H₅⁴⁺ as an even chain of five: a two-sided bound from Temple's inequality, with the next level bounded by Sturmians

An electron moves around these fixed nuclei, with positions (x, y, z) in bohr:
  1: charge 1 at (0, 0, −2)
  2: charge 1 at (0, 0, −1)
  3: charge 1 at (0, 0, 0)
  4: charge 1 at (0, 0, 1)
  5: charge 1 at (0, 0, 2)
E is the ground-state energy. In atomic units, without the constant repulsion between the nuclei, H = −∇²/2 + V, where V is the sum over the nuclei of −(charge)/(distance from the nucleus). Write Δ for ∇².
A variational calculation with many Gaussians gives E ≈ −3.3328 (computed). It guides the search, but the proof does not rely on it. The task is to bound E from both sides, without a basis set. Proved bounds are rounded outwards at each step, and the window comes from the printed bounds.

Let E₁ be the next level among states that are even in x, y and z, as the lowest one is. On these states (H − E)(H − E₁) ≥ 0, as no level lies between. For a trial state with mean ⟨H⟩ < E₁ and variance σ² = ⟨H²⟩ − ⟨H⟩², that gives
  ⟨H⟩ − σ²/(E₁ − ⟨H⟩) ≤ E ≤ ⟨H⟩ (Temple's inequality).
E₁ may be replaced by a proved lower bound that is still above ⟨H⟩, but not by a variational estimate, which is too high. So first bound E₁ from below.

Let T = (k² − ∇²)/2. By the Birman–Schwinger principle, H has as many levels below −k²/2 as −kT⁻¹V has eigenvalues above k. For one nucleus of charge Z, that operator's eigenvalues are Z/n, and its eigenfunctions are the Sturmians of shell n, which are hydrogen-like orbitals that all have the exponent k. Keep the shells n ≤ N on each nucleus, and raise its other eigenvalues to Z/(N + 1). In the inner product ⟨f|T|g⟩, that gives
  −kT⁻¹V ≤ C + F,
where the number C is the sum of Z/(N + 1) over the nuclei, and F is the sum of Z(1/n − 1/(N + 1)) times the projection on each shell that is kept. F has finite rank, so its eigenvalues are those of a small matrix of the Sturmians' overlaps. These are polynomials times exponentials, such as (1 + kR) exp(−kR) for two 1s Sturmians a distance R apart. If C plus F's second largest eigenvalue on these states is at most k, then E₁ ≥ −k²/2. Each step tries one more shell on each group of nuclei, up to N = 3, and keeps the best if it gains enough. Here are the smallest such k, rounded up, as shells are added, where N is listed for the groups of nuclei {1, 5}, {2, 4} and {3}:
  N | size of the matrix | C | k | F's two largest eigenvalues | −k²/2, rounded down
  1, 1, 1 | 3 | 2.500 | 2.99 | 0.684, 0.488 | −4.48
  2, 1, 1 | 5 | 2.167 | 2.76 | 0.815, 0.588 | −3.81 (kept)
  1, 2, 1 | 5 | 2.167 | 2.76 | 0.884, 0.587 | −3.81
  1, 1, 2 | 4 | 2.333 | 2.88 | 0.813, 0.539 | −4.15
  3, 1, 1 | 9 | 2.000 | 2.66 | 0.912, 0.656 | −3.54
  2, 2, 1 | 7 | 1.833 | 2.54 | 1.027, 0.699 | −3.23 (kept)
  2, 1, 2 | 6 | 2.000 | 2.65 | 0.925, 0.644 | −3.52
  3, 2, 1 | 11 | 1.667 | 2.44 | 1.142, 0.773 | −2.98
  2, 3, 1 | 11 | 1.667 | 2.45 | 1.181, 0.778 | −3.01
  2, 2, 2 | 8 | 1.667 | 2.42 | 1.180, 0.750 | −2.93 (kept)
  3, 2, 2 | 12 | 1.500 | 2.32 | 1.308, 0.819 | −2.70 (kept)
  2, 3, 2 | 12 | 1.500 | 2.33 | 1.354, 0.823 | −2.72
  2, 2, 3 | 11 | 1.583 | 2.38 | 1.274, 0.795 | −2.84
  3, 3, 2 | 16 | 1.333 | 2.23 | 1.492, 0.894 | −2.49 (kept)
  3, 2, 3 | 15 | 1.417 | 2.28 | 1.406, 0.861 | −2.60
  3, 3, 3 | 19 | 1.250 | 2.19 | 1.593, 0.940 | −2.40 (kept)
At k = 2.19, the condition was verified in interval arithmetic, which proves E₁ ≥ −2.4.

Terms that are alike share a coefficient, and are written as sums:
  Σ is over all the nuclei
  Σ_A is over nuclei 1 and 5
  Σ_B is over nuclei 2 and 4
  Σ_C is over nucleus 3
  Σ_K is over the pairs (1, 2) and (5, 4), 1.0 apart
  Σ_L is over the pairs (2, 3) and (4, 3), 1.0 apart
Inside a sum, a is the electron's distance from the first nucleus and b from the second. So |∇a| = 1 and Δa = 2/a, and c = ∇a·∇b is the cosine of the angle between the directions to the two nuclei. Also r² = x² + y² + z².

Now take ψ = P, with P a combination of Slater-like functions, so that Hψ = VP − ΔP/2. The variance is the mean square of Hψ/ψ − ⟨H⟩, the deviation of the local energy. The tables of regions show where that is large, but do not steer the search. Each round scans a fixed list of functions, with exponents and constants sized from the variational calculation, skipping any that are nearly combinations of those in use. Of the candidates that do not raise ⟨H⟩ too far, it keeps the one that gives the least σ². The others shown are sampled afterwards, favouring a low σ² or ⟨H⟩ but leaving out near-ties with the one kept. These rounds are only computed, and the last state is then treated rigorously.

Using the computed E, draw an exponent at random near 0.9√(−2E), and round it. Start with equal orbitals on all the nuclei, P = Σ(exp(−2.3a)).
Then ⟨H⟩ ≈ −3.03 and σ² ≈ 3.4. Temple's correction is about 3.4/0.63 ≈ 5.4.

Round 1. The variance comes from these regions:
  region | probability | share of σ² | mean deviation there
  within 0.3 of nucleus 1 or 5 | 5% | 45% | 4
  within 0.3 of nucleus 2 or 4 | 6% | 28% | 2.2
  within 0.3 of nucleus 3 | 3% | 13% | 1.9
  elsewhere | 86% | 14% | −0.4
Some of the candidates have these Laplacians:
  f = Σ_B(a exp(−2.3a)), Δf = Σ_B((2/a − 9.2 + 5.29a) exp(−2.3a)).
  f = Σ_L(exp(−1.15a − 1.15b)), Δf = Σ_L((−2.3/a − 2.3/b + 2.645(1 + c)) exp(−1.15a − 1.15b)).
  f = Σ_B(exp(−2.3a)/(1 + a)), Δf = Σ_B((−4.6/(a(1 + a)) + 5.29/(1 + a) − 2/(a(1 + a)²) + 4.6/(1 + a)² + 2/(1 + a)³) exp(−2.3a)).
  f = Σ_C(a² exp(−6a)), Δf = Σ_C((6 − 36a + 36a²) exp(−6a)).
  f = Σ_L((a + b) exp(−1.15a − 1.15b)), Δf = Σ_L((2/a − 2.3(a + b)/a + 2/b − 2.3(a + b)/b − 4.6(1 + c) + 2.645(1 + c)(a + b)) exp(−1.15a − 1.15b)).
  f = Σ_C(a exp(−4a)), Δf = Σ_C((2/a − 16 + 16a) exp(−4a)).
With the coefficients that minimize σ² for each of the 90 candidates, the results include:
  function | its coefficient | ⟨H⟩ | σ²
  Σ_B(a exp(−2.3a)) | 1.9 | −3.215 | 0.678
  Σ_L(exp(−1.15a − 1.15b)) | 36 | −3.260 | 0.286
  Σ_B(exp(−2.3a)/(1 + a)) | −0.30 | −3.013 | 3.04
  Σ_C(a² exp(−6a)) | 11 | −3.085 | 2.70
  Σ_L((a + b) exp(−1.15a − 1.15b)) | 2.7 | −3.286 | 0.236
  Σ_C(a exp(−4a)) | 2.0 | −3.095 | 2.61
Keep Σ_L((a + b) exp(−1.15a − 1.15b)). Rounded, P = Σ(exp(−2.3a)) + 3 Σ_L((a + b) exp(−1.15a − 1.15b)).
Then ⟨H⟩ ≈ −3.28 and σ² ≈ 0.24. Temple's correction is about 0.24/0.88 ≈ 0.27.

Round 2. The variance comes from these regions:
  region | probability | share of σ² | mean deviation there
  within 0.3 of nucleus 1 or 5 | 1% | 25% | 1.5
  within 0.3 of nucleus 2 or 4 | 3% | 9% | −0.7
  within 0.3 of nucleus 3 | 2% | 16% | −1.0
  in between | 92% | 49% | 0.03
  over 2 from every nucleus | 2% | 1% | 0.45
Some of the candidates have these Laplacians:
  f = Σ_K((a + b) exp(−1.15a − 1.15b)), Δf = Σ_K((2/a − 2.3(a + b)/a + 2/b − 2.3(a + b)/b − 4.6(1 + c) + 2.645(1 + c)(a + b)) exp(−1.15a − 1.15b)).
  f = Σ_C(a² exp(−4a)), Δf = Σ_C((6 − 24a + 16a²) exp(−4a)).
  f = Σ_K((b² − a²) exp(−6b)), Δf = Σ_K((12a²/b − 36b − 36a² + 24ac + 36b²) exp(−6b)).
  f = Σ_A(exp(−2.3a)/(3 + a)), Δf = Σ_A((−4.6/(a(3 + a)) + 5.29/(3 + a) − 2/(a(3 + a)²) + 4.6/(3 + a)² + 2/(3 + a)³) exp(−2.3a)).
With the coefficients that minimize σ² for each of the 89 candidates, the results include:
  function | its coefficient | ⟨H⟩ | σ²
  Σ_L(exp(−1.15a − 1.15b)) | 7.6 | −3.318 | 0.0420
  Σ_K((a + b) exp(−1.15a − 1.15b)) | 0.81 | −3.266 | 0.215
  Σ_C(a² exp(−4a)) | −2.9 | −3.282 | 0.227
  Σ_K((b² − a²) exp(−6b)) | no gain (meaning under about 1%)
  Σ_A(exp(−2.3a)/(3 + a)) | −1.7 | −3.305 | 0.127
Keep Σ_L(exp(−1.15a − 1.15b)). Rounded, P = Σ(exp(−2.3a)) + 3 Σ_L((a + b) exp(−1.15a − 1.15b)) + 8 Σ_L(exp(−1.15a − 1.15b)).
Then ⟨H⟩ ≈ −3.318 and σ² ≈ 0.043. Temple's correction is about 0.043/0.92 ≈ 0.047.

Round 3. The variance comes from these regions:
  region | probability | share of σ² | mean deviation there
  within 0.3 of nucleus 1 or 5 | under 0.5% | 14% | 0.1
  within 0.3 of nucleus 2 or 4 | 4% | 5% | −0.15
  within 0.3 of nucleus 3 | 4% | 3% | 0.14
  in between | 91% | 76% | within ±0.005
  over 2 from every nucleus | 1% | 2% | 0.28
Some of the candidates have these Laplacians:
  f = Σ_K((a² − b²) exp(−4a)), Δf = Σ_K((−24a + 8b²/a + 16a² − 16b² + 16bc) exp(−4a)).
  f = Σ_K(exp(−1.15a − 1.15b)), Δf = Σ_K((−2.3/a − 2.3/b + 2.645(1 + c)) exp(−1.15a − 1.15b)).
  f = Σ_K(exp(−0.46a − 1.84b)), Δf = Σ_K((−0.92/a − 3.68/b + 0.2116(17 + 8c)) exp(−0.46a − 1.84b)).
  f = Σ_L(exp(−1.15a − 2.3b)), Δf = Σ_L((−2.3/a − 4.6/b + 1.3225(5 + 4c)) exp(−1.15a − 2.3b)).
  f = Σ_L(exp(−2.3a − 1.15b)), Δf = Σ_L((−4.6/a − 2.3/b + 1.3225(5 + 4c)) exp(−2.3a − 1.15b)).
With the coefficients that minimize σ² for each of the 88 candidates, the results include:
  function | its coefficient | ⟨H⟩ | σ²
  Σ_K((a² − b²) exp(−4a)) | 0.29 | −3.3235 | 0.0258
  Σ_K(exp(−1.15a − 1.15b)) | 7.6 | −3.3318 | 0.00622
  Σ_K(exp(−0.46a − 1.84b)) | 1.4 | −3.3239 | 0.0270
  Σ_L(exp(−1.15a − 2.3b)) | no gain
  Σ_B(exp(−2.3a)/(1 + a)) | 0.16 | −3.3176 | 0.0406
  Σ_L(exp(−2.3a − 1.15b)) | no gain
Keep Σ_K(exp(−1.15a − 1.15b)). Rounded, P = Σ(exp(−2.3a)) + 5 Σ_L((a + b) exp(−1.15a − 1.15b)) + 18 Σ_L(exp(−1.15a − 1.15b)) + 7.6 Σ_K(exp(−1.15a − 1.15b)).
Then ⟨H⟩ ≈ −3.3319 and σ² ≈ 0.0063. Temple's correction is about 0.0063/0.93 ≈ 0.0068.

Round 4. The variance comes from these regions:
  region | probability | share of σ² | mean deviation there
  within 0.3 of nucleus 1 or 5 | 1% | 14% | 0.27
  within 0.3 of nucleus 2 or 4 | 4% | 4% | −0.02
  within 0.3 of nucleus 3 | 4% | 6% | −0.02
  in between | 90% | 69% | within ±0.005
  over 2 from every nucleus | 1% | 7% | 0.22
Some of the candidates have these Laplacians:
  f = Σ_L(ab exp(−1.15a − 1.15b)), Δf = Σ_L((2a/b + 2b/a − 2.3a(2 + c) − 2.3b(2 + c) + 2c + 2.645ab(1 + c)) exp(−1.15a − 1.15b)).
  f = Σ_K(exp(−2.3a)/(1 + b)), Δf = Σ_K((−4.6/(a(1 + b)) + 5.29/(1 + b) − 2/(b(1 + b)²) + 4.6c/(1 + b)² + 2/(1 + b)³) exp(−2.3a)).
  f = Σ_L(exp(−2a − 2b)), Δf = Σ_L((−4/a − 4/b + 8 + 8c) exp(−2a − 2b)).
  f = Σ_L((a − b)² exp(−1.15a − 1.15b)), Δf = Σ_L((4(a − b)/a − 2.3(a − b)²/a − 4(a − b)/b − 2.3(a − b)²/b + 4(1 − c) + 2.645(1 + c)(a − b)²) exp(−1.15a − 1.15b)).
  f = Σ_B(a³ exp(−2.3a)), Δf = Σ_B((12a − 18.4a² + 5.29a³) exp(−2.3a)).
With the coefficients that minimize σ² for each of the 87 candidates, the results include:
  function | its coefficient | ⟨H⟩ | σ²
  Σ_L(ab exp(−1.15a − 1.15b)) | −2.9 | −3.33230 | 0.00257
  Σ_K(exp(−2.3a)/(1 + b)) | −0.97 | −3.33176 | 0.00398
  Σ_L(exp(−2a − 2b)) | −3.5 | −3.33210 | 0.00567
  Σ_L((a − b)² exp(−1.15a − 1.15b)) | 0.96 | −3.33170 | 0.00398
  Σ_L(exp(−1.15a − 2.3b)) | 0.39 | −3.33175 | 0.00609
  Σ_B(a³ exp(−2.3a)) | −0.43 | −3.33232 | 0.00506
Keep Σ_L(ab exp(−1.15a − 1.15b)). Rounded, P = Σ(exp(−2.3a)) + 8.3 Σ_L((a + b) exp(−1.15a − 1.15b)) + 18 Σ_L(exp(−1.15a − 1.15b)) + 8 Σ_K(exp(−1.15a − 1.15b)) − 3 Σ_L(ab exp(−1.15a − 1.15b)).
Then ⟨H⟩ ≈ −3.3322 and σ² ≈ 0.0026. Temple's correction is about 0.0026/0.93 ≈ 0.0028.

Round 5. The variance comes from these regions:
  region | probability | share of σ² | mean deviation there
  within 0.3 of nucleus 1 or 5 | 1% | 13% | 0.15
  within 0.3 of nucleus 2 or 4 | 4% | 11% | −0.02
  within 0.3 of nucleus 3 | 4% | 5% | 0.03
  in between | 90% | 71% | −0.001
  over 2 from every nucleus | 1% | under 0.5% | −0.009
Some of the candidates have these Laplacians:
  f = Σ_K(exp(−2a − 2b)), Δf = Σ_K((−4/a − 4/b + 8 + 8c) exp(−2a − 2b)).
  f = Σ_K(exp(−2.3a)/(3 + b)), Δf = Σ_K((−4.6/(a(3 + b)) + 5.29/(3 + b) − 2/(b(3 + b)²) + 4.6c/(3 + b)² + 2/(3 + b)³) exp(−2.3a)).
With the coefficients that minimize σ² for each of the 86 candidates, the results include:
  function | its coefficient | ⟨H⟩ | σ²
  Σ_C(a² exp(−6a)) | −4.0 | −3.33239 | 0.00228
  Σ_L((a − b)² exp(−1.15a − 1.15b)) | 0.51 | −3.33236 | 0.00204
  Σ_K(exp(−2a − 2b)) | −2.9 | −3.33257 | 0.00114
  Σ_B(a³ exp(−2.3a)) | 0.17 | −3.33230 | 0.00250
  Σ_K(exp(−2.3a)/(3 + b)) | −1.4 | −3.33243 | 0.00173
Keep Σ_K(exp(−2a − 2b)). Rounded, P = Σ(exp(−2.3a)) + 7.3 Σ_L((a + b) exp(−1.15a − 1.15b)) + 15 Σ_L(exp(−1.15a − 1.15b)) + 8.5 Σ_K(exp(−1.15a − 1.15b)) − 2.8 Σ_L(ab exp(−1.15a − 1.15b)) − 3 Σ_K(exp(−2a − 2b)).
Then ⟨H⟩ ≈ −3.3326 and σ² ≈ 0.0012. Temple's correction is about 0.0012/0.93 ≈ 0.0013.
One more round still finds a gain, but only five rounds were planned, so stop here.

For the last state kept, integration with interval arithmetic on boxes, with separate bounds at the nuclei and far away, gives −3.33261 ≤ ⟨H⟩ ≤ −3.33256 and σ² ≤ 0.00117. Temple's correction is at most 0.00117/0.932 ≤ 0.00126, which proves −3.33387 ≤ E ≤ −3.33256, a window of 0.0013.